Two-electron density-matrix bounds for diazirine (CH₂N₂), (10e, 10o)

The model geometry is C2v, with these bond lengths in Å: each C–N 1.46; N1–N2 1.22; each C–H 1.09. Angle: H1–C–N1 118°. Dihedral: H1–C–N1–N2 about −104°. H is the Coulomb Hamiltonian of 10 electrons in the 10 natural orbitals of a ¹A₁ CASSCF/cc-pVDZ solution, with 6 inner orbitals (4 a₁, 2 b₁) kept full. This finite model is defined by its integrals in double precision, and its lower bounds say nothing about the continuum.

Orbitals (C2v labels; main atomic weights):
1 (a₁): σ(C–N, C–H); C 2s 48%, H 1s 36%
2 (b₂): σ(C–H); C 2p 56%, H 1s 42%
3 (a₁): σ(C–N); N 2p 57%, C 2p 33%
4 (b₁): σ(C–N); C 2p 51%, N 2p 48%
5 (b₂): mixed; N 2p 95%
6 (a₂): mixed; N 2p 100%
7 (b₁): σ*(C–N); N 2p 51%, C 2p 44%
8 (a₁): σ*(C–N, C–H); C 2s 40%, N 2p 23%, C 2p 17%
9 (b₂): σ*(C–H); H 1s 54%, C 2p 40%
10 (a₁): σ*(C–H); H 1s 44%, C 2p 36%

The determinant Φ with occupations |2222200000⟩ lies at −147.8451 hartree. E is H's lowest singlet eigenvalue, in millihartree (mEh) from there, and −E will be called the correlation energy. How closely does each positivity condition bound E, and what does it forbid?

Energy bounds are rounded outwards (lower ones down, upper ones up). The gaps and percentages that follow come from the printed numbers, and are rounded down where marked ≥.

⟨H⟩ is linear in the one- and two-electron density matrices (the moments), so its minimum under conditions that every state obeys is a lower bound, here certified in interval arithmetic. The minimizing moments are called the optimum. With annihilators a, occupations n = a†a and their total N, ⟨B†B⟩ ≥ 0 for any linear combination B of monomials aa (D), a†a† (Q) or a†a (G). For aaa (T1) or a†aa (T2), the three-electron terms cancel in ⟨B†B + BB†⟩ ≥ 0. The moments are spin-invariant, and obey the sum rules ⟨X(N − 10)⟩ = ⟨XS_z⟩ = 0 for X = 1 or a†a. So the 10 electrons form 15 singlet and 30 triplet pairs, as do the 10 holes. The 737 distinct moments fill blocks of these sizes.
operators | A₁ | A₂ | B₁ | B₂
D, Q, spin 0 | 20 | 10 | 11 | 14
D, Q, spin 1 | 10 | 10 | 11 | 14
G, spin 0 | 30 | 20 | 22 | 28
G, spin 1 | 30 | 20 | 22 | 28
T1, spin 1/2 | 88 | 77 | 78 | 87
T1, spin 3/2 | 26 | 34 | 30 | 30
T2, spin 1/2 | 268 | 232 | 236 | 264
T2, spin 3/2 | 114 | 111 | 108 | 117

H couples Φ by V = 179 mEh to a function with occupations |2222020000⟩ that lies Δ = 748 above it, so those two alone reach about Δ/2 − √(V² + Δ²/4) = −41. Full CI (4,960 ¹A₁ functions) gives a state Ψ with the leading weights |2222200000⟩ 0.899, |2222020000⟩ 0.036, |2220202000⟩ 0.012, |2212111000⟩ 0.0074, |2211201100⟩ 0.0074, |2022200020⟩ 0.0035 and occupations 1.982, 1.978, 1.968, 1.952, 1.910, 0.089, 0.052, 0.028, 0.020, 0.020. Ψ proves E ≤ −154.262 and is numerically exact, so a lower bound's gap to that is its own slack. Among cheaper upper bounds, CISD (100 functions) gives −143.3, CISDT (526 functions) gives −144.3 and CISDTQ (1,703 functions) gives −153.90.

In the ladder, Pauli caps each spin orbital at one electron. An eigenvalue is the least value of a condition's mean square over B with coefficients of norm 1, and the last column has those below −10⁻⁵ of the next two conditions, at each optimum.
conditions | E ≥ | gap | gap over −E | seconds | eigenvalues
D | −6379 | 6224.738 | 4035% | 0.2 | Q −3.7, G −19
D+Pauli | −4817 | 4662.738 | 3023% | 0.2 | Q −1.0, G −7.9
DQ | −1550 | 1395.738 | 905% | 0.2 | G −3.5, T1 −0.50
DG | −189.1 | 34.838 | 23% | 0.3 | Q −0.052, T1 −0.051
DQG | −182.7 | 28.438 | 18% | 0.4 | T1 −0.011, T2 −0.019
DQG+T1 | −164.92 | 10.658 | 6.9% | 1 | T2 −0.0067
DQG+T2 | −155.384 | 1.122 | 0.73% | 7.4 | –
DQG+T1+T2 | −155.384 | 1.122 | 0.73% | 8.1 | –

D alone lets orbital 1 [σ(C–N, C–H)] hold 4.48 electrons, and Pauli closes 25% of the D gap.

The D+Pauli optimum violates Q, for example on orbital 5 [mixed]. For B = a†₅↑a†₅↓, B†B = (1−n₅↑)(1−n₅↓) = 1 − n₅↑ − n₅↓ + n₅↑n₅↓ has the mean 0.038 in Ψ, but −0.887 in that optimum. In all, Q closes 70% of the D+Pauli gap. Imposing this inequality alone gives E ≥ −4674, or 4.4% of the gain from Q.

The DQ optimum violates G, for example on orbitals 4 [σ(C–N)] and 7 [σ*(C–N)]. For B = a†₄↑a₇↑, B†B = (1−n₄↑)n₇↑ = n₇↑ − n₄↑n₇↑ has the mean 0.019 in Ψ, but −0.711 in that optimum. In all, G closes 98% of the DQ gap. Imposing this inequality alone gives E ≥ −1545, or 0.4% of the gain from G. All of G on these 2 orbitals gives E ≥ −1542, or 0.6% of that gain.

The DG optimum violates Q, for example on orbitals 4 [σ(C–N)] and 5, 6 [mixed]. Take B₁ = a†₆↑a†₆↓, B₂ = a†₅↑a†₅↓ and B₃ = a†₄↑a†₄↓.
rounded mean of | Ψ | DG
B₁†B₁ = (1−n₆↑)(1−n₆↓) = 1 − n₆↑ − n₆↓ + n₆↑n₆↓ | 0.950 | 0.937
B₂†B₂ = (1−n₅↑)(1−n₅↓) = 1 − n₅↑ − n₅↓ + n₅↑n₅↓ | 0.038 | 0.037
B₃†B₃ = (1−n₄↑)(1−n₄↓) = 1 − n₄↑ − n₄↓ + n₄↑n₄↓ | 0.014 | 0.015
B₁†B₂ = a₆↓a₆↑a†₅↑a†₅↓ = a†₅↑a†₅↓a₆↓a₆↑ | −0.190 | −0.198
B₁†B₃ = a₆↓a₆↑a†₄↑a†₄↓ = a†₄↑a†₄↓a₆↓a₆↑ | −0.011 | −0.076
B₂†B₃ = a₅↓a₅↑a†₄↑a†₄↓ = a†₄↑a†₄↓a₅↓a₅↑ | 0.003 | −0.004
For B = B₁ + 3B₂ + 2B₃, the last column gives ⟨B†B⟩ = 0.937 + 9×0.037 + 4×0.015 − 6×0.198 − 4×0.076 − 12×0.004 = −0.210, against 0.200 in Ψ. In all, Q closes 18% of the DG gap. Imposing this 3×3 block alone gives E ≥ −188.8, or 4.7% of the gain from Q. All of Q on these 3 orbitals gives E ≥ −188.6, or 7.8% of that gain.

The DQG optimum violates T1, for example on orbitals 2 [σ(C–H)], 5 [mixed] and 9 [σ*(C–H)]. For B = a₉↑a₅↑a₂↑ (braces are anticommutators), {B†, B} = n₂↑n₅↑n₉↑ + (1−n₂↑)(1−n₅↑)(1−n₉↑) = 1 − n₂↑ − n₅↑ − n₉↑ + n₂↑n₅↑ + n₂↑n₉↑ + n₅↑n₉↑ has the mean 0.002 in Ψ, but −0.003 in that optimum. In all, T1 closes 63% of the DQG gap. Imposing this inequality alone gains next to nothing. All of T1 on these 3 orbitals gains next to nothing.

The DQG optimum violates T2, for example on orbitals 2 [σ(C–H)], 6 [mixed] and 9 [σ*(C–H)]. For B = a†₆↓a₉↑a₂↑, {B†, B} = n₂↑(1−n₆↓)n₉↑ + (1−n₂↑)n₆↓(1−n₉↑) = n₆↓ − n₂↑n₆↓ + n₂↑n₉↑ − n₆↓n₉↑ has the mean 0.0027 in Ψ, but −0.0020 in that optimum. In all, T2 closes 96% of the DQG gap. Imposing this inequality alone gains next to nothing. All of T2 on these 3 orbitals gains next to nothing.

The DQG+T1 optimum violates T2, for example on orbitals 3, 4 [σ(C–N)], 5, 6 [mixed], 7 [σ*(C–N)] and 8 [σ*(C–N, C–H)]. Take B₁ = a†₇↓a₅↑a₃↑, B₂ = a†₄↓a₈↑a₅↑, B₃ = a†₃↓a₇↑a₅↑ and B₄ = a†₅↓a₆↑a₅↑.
rounded mean of | Ψ | DQG+T1
{B₁†, B₁} = n₃↑n₅↑(1−n₇↓) + (1−n₃↑)(1−n₅↑)n₇↓ = n₇↓ + n₃↑n₅↑ − n₃↑n₇↓ − n₅↑n₇↓ | 0.92373 | 0.92111
{B₂†, B₂} = (1−n₄↓)n₅↑n₈↑ + n₄↓(1−n₅↑)(1−n₈↑) | 0.04604 | 0.04727
{B₃†, B₃} = (1−n₃↓)n₅↑n₇↑ + n₃↓(1−n₅↑)(1−n₇↑) | 0.04402 | 0.04550
{B₄†, B₄} = n₅↑(1−n₅↓)n₆↑ + (1−n₅↑)n₅↓(1−n₆↑) | 0.00165 | 0.00155
{B₁†, B₂} = −[n₅↑ + (1−n₅↑)]a†₃↑a†₄↓a₈↑a₇↓ = −a†₃↑a†₄↓a₈↑a₇↓ | −0.05086 | −0.05249
{B₁†, B₃} = [n₅↑ + (1−n₅↑)]a†₃↑a†₃↓a₇↓a₇↑ = a†₃↑a†₃↓a₇↓a₇↑ | −0.03382 | −0.03745
{B₁†, B₄} = [n₅↑ + (1−n₅↑)]a†₃↑a†₅↓a₇↓a₆↑ = a†₃↑a†₅↓a₇↓a₆↑ | −0.01455 | −0.02349
{B₂†, B₃} = −[n₅↑ + (1−n₅↑)]a†₃↓a†₈↑a₇↑a₄↓ = −a†₃↓a†₈↑a₇↑a₄↓ | 0.00390 | 0.00349
{B₂†, B₄} = −[n₅↑ + (1−n₅↑)]a†₅↓a†₈↑a₆↑a₄↓ = −a†₅↓a†₈↑a₆↑a₄↓ | 0.00389 | 0.00597
{B₃†, B₄} = −[n₅↑ + (1−n₅↑)]a†₅↓a†₇↑a₆↑a₃↓ = −a†₅↓a†₇↑a₆↑a₃↓ | 0.00413 | 0.00665
For B = B₁ − 4B₂ − 5B₃ + 41B₄, the last column gives ⟨B†B + BB†⟩ = 0.92111 + 16×0.04727 + 25×0.04550 + 1681×0.00155 + 8×0.05249 + 10×0.03745 − 82×0.02349 + 40×0.00349 − 328×0.00597 − 410×0.00665 = −0.25634, against 2.27328 in Ψ. In all, T2 closes 89% of the DQG+T1 gap. Imposing this 4×4 block alone gains next to nothing. All of T2 on these 6 orbitals gives E ≥ −164.71, or 2.2% of the gain from T2.

The optima's moments, here and above, are uncertified. In this selection, n with no arrow counts both spins, and S is an orbital's spin.
rounded mean of | Ψ | DQG+T1+T2 | DQG+T1 | DQG | DQ
n₁ | 1.982 | 1.982 | 1.980 | 1.972 | 1.000
n₂ | 1.978 | 1.977 | 1.973 | 1.973 | 1.000
n₃ | 1.968 | 1.967 | 1.965 | 1.963 | 1.000
n₄ | 1.952 | 1.950 | 1.941 | 1.938 | 1.000
n₅ | 1.910 | 1.909 | 1.904 | 1.900 | 1.000
n₆ | 0.089 | 0.090 | 0.101 | 0.102 | 1.000
n₇ | 0.052 | 0.054 | 0.058 | 0.061 | 1.000
n₈ | 0.028 | 0.029 | 0.034 | 0.036 | 1.000
n₉ | 0.020 | 0.021 | 0.022 | 0.026 | 1.000
n₁₀ | 0.020 | 0.020 | 0.023 | 0.028 | 1.000
a†₆↑a†₆↓a₅↓a₅↑ | −0.190 | −0.190 | −0.195 | −0.195 | 0.002
a†₇↑a†₇↓a₄↓a₄↑ | −0.111 | −0.112 | −0.113 | −0.121 | −0.364
a†₉↑a†₉↓a₂↓a₂↑ | −0.062 | −0.062 | −0.066 | −0.070 | −0.069
S₅·S₆ | −0.007 | −0.007 | −0.008 | −0.009 | −0.001
S₇·S₈ | −0.006 | −0.006 | −0.005 | −0.003 | 0.013

So −155.384 ≤ E ≤ −154.262. CISD provably holds at least 143.3/182.7 ≥ 78.4% of the correlation energy by DQG, and 143.3/155.384 ≥ 92.2% by DQG+T1+T2.